(s + d)⊗h pseudo-Jahn–Teller model with anharmonicity: third level of a sector

A level |s⟩ (σz = −1) and five degenerate levels |i⟩ (σz = +1) are mixed by five degenerate vibrations aᵢ. Their number of quanta, N = Σaᵢ†aᵢ, has no cut-off, and in units of one quantum
H = N + 0.25σz + 0.2N(N − 1) + 0.8Σᵢ(|s⟩⟨i| + |i⟩⟨s|)(aᵢ + aᵢ†).
Enclose the third-lowest eigenvalue E among the states that H connects to |s⟩ with no quanta.

Bounds are rounded outwards (lower ones down, upper ones up). Gaps come from the printed numbers.

Rotations and reflections leave one state for each N: (Σaᵢ†²)ʲ on the starting state for N = 2j, and Σaᵢ†|i⟩⟨s| on that for N = 2j+1. Raising an |s⟩ state gives Σaᵢaᵢ† = N + 5 as the squared norm, and lowering it gives N. In this chain d(n) = ⟨n|H|n⟩ and β(n) = ⟨n−1|H|n⟩², counting sites from 0.
d(2j) = 2j − 0.25 + 0.2(2j)(2j−1) = 0.8j² + 1.6j − 0.25, β(2j) = 0.64(2j).
d(2j+1) = (2j+1) + 0.25 + 0.2(2j+1)(2j) = 0.8j² + 2.4j + 1.25, β(2j+1) = 0.64(2j+5).
Thus d = −0.25, 1.25, 2.15, 4.45, 6.15, 9.25, 11.75, 15.65, … and β = 0, 3.2, 1.28, 4.48, 2.56, 5.76, 3.84, 7.04, ….

For any weight q > 0, a link can lower the energy by at most qψ(n)² + (β/q)ψ(n−1)², by a completed square. So H ≥ diag R, with R(n) = d(n) − q(n) − β(n+1)/q(n+1) and q(0) = 0. For the tail, q(2j) = 0.5(2j) and q(2j+1) = 0.5(2j+5) give
R(2j) = 0.8j² + 1.6j − 0.25 − 0.5(2j) − 1.28 = 0.8j² + 0.6j − 1.53,
R(2j+1) = 0.8j² + 2.4j + 1.25 − 0.5(2j+5) − 1.28 = 0.8j² + 1.4j − 2.53.
Beyond site 7, R(n) ≥ R(8) = 13.67 ≥ x = 2.6, so there the pivots of H − x, eliminated inwards by p(n) = d(n) − x − β(n+1)/p(n+1), are at least q(n). From q(8) = 4, rounding down:
p(7): 13.05 − 5.12/4 → 11.77
p(6): 9.15 − 7.04/11.77 → 8.551
p(5): 6.65 − 3.84/8.551 → 6.2
p(4): 3.55 − 5.76/6.2 → 2.62
p(3): 1.85 − 2.56/2.62 → 0.872
p(2): −0.45 − 4.48/0.872 → −5.588
p(1): −1.35 + 1.28/5.588 → −1.121
p(0): −2.85 + 3.2/1.121 → 0.004
With two negative pivots, Sylvester's law of inertia allows at most two levels below x, so E ≥ 2.6.

Cutting the chain after site 7 can only raise each level (Ritz). At x = 2.602, rounding up:
p(7): 13.048 → 13.048
p(6): 9.148 − 7.04/13.048 → 8.609
p(5): 6.648 − 3.84/8.609 → 6.202
p(4): 3.548 − 5.76/6.202 → 2.62
p(3): 1.848 − 2.56/2.62 → 0.871
p(2): −0.452 − 4.48/0.871 → −5.595
p(1): −1.352 + 1.28/5.595 → −1.123
p(0): −2.852 + 3.2/1.123 → −0.002
Three are negative, so E < 2.602.

Likewise, with more digits and enough sites to converge, for levels 1 to 4:
level | uncoupled | lower | upper
1 | −0.25 | −1.5839 | −1.5838
2 | 1.25 | 0.5509 | 0.5510
3 | 2.15 | 2.6012 | 2.6013
4 | 4.45 | 4.1486 | 4.1487
Levels 3 and 4 stay at least 1.54 apart.

Levels 2 to 4 have the mean spacing D ≈ 1.80. Each row is a separate certificate, whose pivots keep more digits than the worked ones.
last site kept | lower (pivots) | upper (chain cut there) | gap/D | time
2 | −0.33 (tail) | 3.29 | 2.0 | 3 ms
3 | 2.55 | 2.73 | 0.10 | 3 ms
4 | 2.580 | 2.637 | 0.032 | 3 ms
6 | 2.60093 | 2.60146 | 2.9e-4 | 4 ms
7 | 2.601237 | 2.601261 | 1.3e-5 | 3 ms
9 | 2.6012550486 | 2.6012550575 | 4.9e-9 | 4 ms
(tail): set by the least R further out.

The uncertified eigenvector's largest weights are 56% on site 1, 22% on site 0 and 14% on site 3, with ⟨N⟩ ≈ 1.26 and ⟨σz⟩ ≈ 0.410.